Gap of an XYZ ferromagnet at its factorizing field on the pyrochlore lattice

Spins ½ sit on the pyrochlore lattice (each site has 6 neighbours). H sums a term h over the bonds: P + Q, where P projects on 2|↑↑⟩ − 3|↓↓⟩ and Q on the singlet. Bound the least nonzero level Δ in the limit of large tori.

All bounds are rounded outwards (lower ones down, upper ones up). The percentage width comes from the printed bounds.

In Pauli matrices, h = 1/2 − (25/52)XX′ − (1/52)YY′ − (5/52)(Z + Z′). The two uniform products of |↑⟩ ± (√6/3)|↓⟩ have zero energy, and overlap by 1/5 per site. This H also governs the second moments of a random circuit of Haar gates on sites of dimension 5.

Upper bounds. Call one ground state's spin 0 and the orthogonal spin 1. Then h gives 01 the energy 25/26 and 11 the energy 1/13, with amplitude −1/26 for 01 ↔ 10 and −√6/13 for 01 ↔ 11. Waves of a few flips become orthogonal to both ground states on large tori. One flip spread evenly over all sites costs 6 × 12/13 = 72/13. The normalized uniform waves of one flip and two on bonds have the matrix [[72/13,−6√2/13], [−6√2/13,124/13]], whose lowest level gives Δ ≤ 5.44. Bloch waves of all configurations within 1, 2 moves of one flip (16, 96 per cell, 0.07 s) give 5.44, 5.43, and 97.2% of the best one's weight is on single flips. Allowing up to 4 moves gains nothing in the first 3 digits.

Lower bounds come from H² ≥ γH. In H², products of disjoint bonds are ≥ 0, and adjacent ones obey {h,h′} ≥ −c(h + h′), with c set by the worse parity sector of three spins:
on ↑↑↑, ↓↓↑, ↓↑↓, ↑↓↓: h + h′ = [[16,−12,0,−12], [−12,31,−13,0], [0,−13,26,−13], [−12,0,−13,31]]/26, {h,h′} = [[128,−252,312,−252], [−252,468,−403,313], [312,−403,338,−403], [−252,313,−403,468]]/676, c = 5/26
Also h² = h. So each bond is left with γ = 1 − 10 × 5/26 ≈ −0.92, which proves nothing.

Knabe's argument squares the star of bonds at each site, which counts each adjacent pair once and each h² twice. The star of 6 has gap ≥ 0.947. Then each bond is left with γ = 0.947 + 0.947 − 1, and Δ ≥ 0.894.
The triangles of bonds have gap 21/13. Square each instead, correct the count of h², and pay c for the adjacent pairs left over. Then each bond is left with γ = 2 × 21/13 − 1 − 6 × 5/26, and Δ ≥ 14/13.

A semidefinite program instead splits H² − γH, sharing out its nearby products and each P and Q among clusters so that every cluster's operator is ≥ 0:
clusters added | shapes so far | unknown weights | Δ ≥ | seconds
three connected sites | 2 | 4 | 1.26 | 0.03
a site with its neighbours and all their mutual bonds | 3 | 15 | 2.27 | 0.2
loops of 3 and 6 sites | 4 | 20 | 2.88 | 0.3
all connected sets of 4 | 8 | 46 | 2.88 | 0.4
all connected sets of 5 | 18 | 164 | 3.85 | 0.9
two loops with a common bond, up to 7 sites | 19 | 190 | 5.08 | 1
Without the products of disjoint bonds, the last row would give 2.20.

So 5.08 ≤ Δ ≤ 5.43, a width of 6.4% of the upper bound.